Ground-state phase diagram of the hard-core lattice gas on the centred rectangular lattice

The infinite centred rectangular lattice consists of the integer points (x, y) with x + y even, with metric R² = x² + 2y². Each site has an occupation n = 0 or 1, and H = Σ V nᵢnⱼ − Σ μ nᵢ, counting each pair once, with couplings labelled by symmetry class. No two particles may form a pair of class 1, 2 or 3.

class | R² | example | pairs per site
1 | 3 | (0,0) to (1,1) | 2
2 | 4 | (0,0) to (2,0) | 1
3 | 8 | (0,0) to (0,2) | 1
4 | 11 | (0,0) to (3,1) | 2
5 | 12 | (0,0) to (2,2) | 2
7 | 19 | (0,0) to (1,3) | 2

Bound the ground-state energy per site, E₀, for all real V₄, V₅, V₇ and μ.

With spatial averages θ = ⟨n⟩ and P = ⟨nᵢnⱼ⟩, the energy per site is E = −μθ + 2V₄P₄ + 2V₅P₅ + 2V₇P₇. An inequality that holds in every state of a small cluster can be averaged over all the cluster's symmetry images. That makes it a linear constraint on these moments in any configuration, periodic or not. Below, a, b, c, … are the values on a cluster's sites, in order, and brackets give the classes of their pairs.

On the triangle a (0,0), b (3,1), c (0,2) [ac excluded; ab, bc in class 4], the integer N = a−b+c has ⟨N⟩ = θ and ⟨N²⟩ = 3θ − 4P₄, so N(N−1) ≥ 0 gives L₁ = θ − 2P₄ ≥ 0.
On the triangle a (0,0), b (2,0), c (1,3) [ab excluded; ac, bc in 7], (a+b−c)(a+b−c−1) ≥ 0 gives L₂ = θ − 2P₇ ≥ 0.
On a (1,−1), b (0,0), c (3,1), d (0,2) [ab, bd excluded; bc, cd in 4; ac in 5; ad in 7], N = a+b−c+d has ⟨N⟩ = 2θ and ⟨N²⟩ = 4θ − 4P₄ − 2P₅ + 2P₇, so N(N−1) ≥ 0 gives L₃ = θ − 2P₄ − P₅ + P₇ ≥ 0.
On a (0,0), b (2,0), c (−1,1), d (1,3) [ab, ac excluded; bc in 4; cd in 5; ad, bd in 7], N = a+b+c−d has ⟨N⟩ = 2θ and ⟨N²⟩ = 4θ + 2P₄ − 2P₅ − 4P₇, so N(N−1) ≥ 0 gives L₄ = θ + P₄ − P₅ − 2P₇ ≥ 0.
On a (1,−1), b (0,0), c (2,0), d (1,1), e (0,2), f (2,2) [ab, ac, ad, bc, bd, be, cd, cf, de, df, ef excluded; bf, ce in 5; ae, af in 7], N = a+b+c+d+e+f has ⟨N⟩ = 6θ and ⟨N²⟩ = 6θ + 4P₅ + 4P₇, so (N−1)(N−2) ≥ 0 gives L₅ = 1 − 6θ + 2P₅ + 2P₇ ≥ 0.
On a (0,0), b (2,0), c (−1,1), d (1,1), e (0,2), f (2,2) [ab, ac, ad, ae, bd, bf, cd, ce, de, df, ef excluded; bc, cf in 4; af, be in 5], N = a+b+c+d+e+f has ⟨N⟩ = 6θ and ⟨N²⟩ = 6θ + 4P₄ + 4P₅, so (N−1)(N−2) ≥ 0 gives L₆ = 1 − 6θ + 2P₄ + 2P₅ ≥ 0.
On a (1,−1), b (0,0), c (2,0), d (−1,1), e (1,1), f (0,2), g (2,2) [ab, ac, ae, bc, bd, be, bf, ce, cg, de, df, ef, eg, fg excluded; cd, dg in 4; ad, bg, cf in 5; af, ag in 7], N = a+b+c+d+e+f+g has ⟨N⟩ = 7θ and ⟨N²⟩ = 7θ + 4P₄ + 6P₅ + 4P₇, so (N−1)(N−2) ≥ 0 gives L₇ = 1 − 7θ + 2P₄ + 3P₅ + 2P₇ ≥ 0.
On a (−1,−1), b (1,−1), c (−2,0), d (0,0), e (2,0), f (−1,1), g (1,1), k (0,2), l (2,2), m (1,3), add these lines, whose means follow the arrows:
  −(a + b + d + e + f + g + k + l) → −8θ
  ae + bc + ef + fl → 4P₄
  ag + bf + dl + ek → 4P₅
  ak + bk + bl + em → 4P₇
  al − cm → 0, in a further class 9, with R² = 27
Over 43 allowed states the least sum is −1, so L₈ = 1 − 8θ + 4P₄ + 4P₅ + 4P₇ ≥ 0.

These, with the obvious P₄ ≥ 0, P₅ ≥ 0 and P₇ ≥ 0, enclose a polytope with 7 vertices. As E is linear, its least value at a vertex bounds E₀ from below.

vertex | k with Lₖ = 0 | θ | P₄ | P₅ | P₇ | E
I | 1, 2, 3, 4 | 0 | 0 | 0 | 0 | 0
II | 1, 2, 3, 4, 5, 6 | 1/4 | 1/8 | 1/8 | 1/8 | (V₄ + V₅ + V₇ − μ)/4
III | 3, 4, 5, 6, 7, 8 | 1/4 | 0 | 1/4 | 0 | (2V₅ − μ)/4
IV | 1, 2, 5, 6, 7 | 1/5 | 1/10 | 0 | 1/10 | (V₄ + V₇ − μ)/5
V | 1, 3, 5, 7, 8 | 1/6 | 1/12 | 0 | 0 | (V₄ − μ)/6
VI | 2, 4, 6, 7, 8 | 1/6 | 0 | 0 | 1/12 | (V₇ − μ)/6
VII | 8 | 1/8 | 0 | 0 | 0 | −μ/8

Periodic structures realize these:
I: the empty lattice.
II: particles only where 3x − y ≡ 0 mod 8 (4-site cell).
III: particles only at (0,0), with periods (2,2), (2,−2) (4-site cell).
IV: particles only where 2x + y ≡ 0 mod 5 (5-site cell).
V: particles only where x + 3y ≡ 0 mod 12 (6-site cell).
VI: particles only where 3x − y ≡ 0 mod 12 (6-site cell).
VII: particles only where 2x + y ≡ 0 mod 8 (8-site cell).

As all 7 are realized, the bound is always exact. A realized vertex is a ground state wherever no adjacent vertex (in brackets) is lower, for example:
V: μ ≥ V₄ (I), V₄ + 3V₅ + 3V₇ ≥ μ (II), 6V₅ ≥ 2V₄ + μ (III), V₄ + 6V₇ ≥ μ (IV), V₇ ≥ V₄ (VI), μ ≥ 4V₄ (VII).
VI: μ ≥ V₇ (I), 3V₄ + 3V₅ + V₇ ≥ μ (II), 6V₅ ≥ 2V₇ + μ (III), 6V₄ + V₇ ≥ μ (IV), V₄ ≥ V₇ (V), μ ≥ 4V₇ (VII).
VII: μ ≥ 0 (I), 4V₅ ≥ μ (III), 4V₄ ≥ μ (V), 4V₇ ≥ μ (VI).

The last table starts from the box in which each moment has its own range, and admits the Lₖ by cluster size. It counts the region's vertices and those that a structure realizes. The searches whose results were kept took 0.07 s, with candidate clusters and inequalities already listed.

inequalities | vertices | realized | relative volume
none | 16 | 1 | 22100
up to 3 sites | 10 | 1 | 1840
up to 4 sites | 7 | 1 | 691
up to 6 sites | 7 | 6 | 1.12
up to 7 sites | 7 | 6 | 1.03
up to 10 sites | 7 | 7 | 1.00